The Neumann gap of an octomino

· A · ·
B C D E
F G · H

With ∂ψ/∂n = 0 on the boundary of these 8 unit squares, the continuum −∇² has λ₁ = 0. Bound λ₂. Where does the comparison with a graph lose?

Bounds are rounded outwards (lower ones down, upper ones up). Widths come from the printed bounds.

Let m be the mean of ψ on a square. Over adjacent pairs, Σ(m − m′)² ≤ ∫|∇ψ|², and the variance within the squares is at most ∫|∇ψ|²/π². Adding the variances between and within them gives 1/λ₂ ≤ 1/a + 1/π², where a is the gap of the squares' graph Laplacian.

Dropping FG leaves a tree. Join every pair of squares by its path. By Cauchy–Schwarz, 8/a is at most the largest total length of the paths through one link.

link | smaller side | sizes | each side's summed distances to it | total length
CD | DEH | 3, 5 | 3, 5 | 3×5 + 5×3 + 3×5 = 45
DE | EH | 2, 6 | 1, 10 | 2×6 + 6×1 + 2×10 = 38
BC | BF | 2, 6 | 1, 8 | 2×6 + 6×1 + 2×8 = 34
EH | H | 1, 7 | 0, 16 | 7 + 16 = 23
BF | F | 1, 7 | 0, 14 | 7 + 14 = 21
AC | A | 1, 7 | 0, 10 | 7 + 10 = 17
CG | G | 1, 7 | 0, 10 | 7 + 10 = 17

So a ≥ 8/45 and λ₂ ≥ 0.174. The full Laplacian has the diagonal (1, 2, 4, 2, 2, 2, 2, 1). With 0.265 taken off it, the pivots are 0.735, 1.74, 1.80, 1.18, 0.887, 0.803, −2.59, 0.00056. Only G's is negative, so a > 0.265 and λ₂ ≥ 0.258. From above, try a bilinear ψ with these corner values:

  ·  −6  −7   ·   ·
−12  −8  −2  12  19
−12 −10  −3  16  21
−13 −11 −10  23  22

Summed from A to H, ∫|∇ψ|² = (100 + 64 + 268 + 1672 + 274 + 30 + 228 + 156)/6 = 1396/3, ∫ψ² = (1228 + 4000 + 1324 + 2020 + 10540 + 4776 + 2706 + 15198)/36 = 10448/9 and ∫ψ = 5/4. Without its mean, ψ gives λ₂ ≤ 0.401. On triangles of diameter h, Crouzeix–Raviart elements with Liu's correction, and conforming linear ones, give these lower and upper bounds:

h | edges | lower | upper | width/upper | time
1 | 56 | 0.296 | 0.405 | 27% | 8 ms
1/2 | 208 | 0.323 | 0.366 | 12% | 20 ms
1/4 | 800 | 0.334 | 0.352 | 5.1% | 30 ms
1/8 | 3136 | 0.3394 | 0.3458 | 1.9% | 0.2 s (also bounding λ₃ to λ₆)

Test each step on an accurate normalized trial state, of energy 0.3425 (uncertified). Its Σ(m − m′)² is 0.263, which is 77% of that energy. Its means carry 97.5% of the norm, and their Rayleigh quotient on the graph is 0.270, against a ≈ 0.265. The largest jumps in m are 0.34 at CD, 0.31 at DE, 0.13 at BC and 0.13 at EH.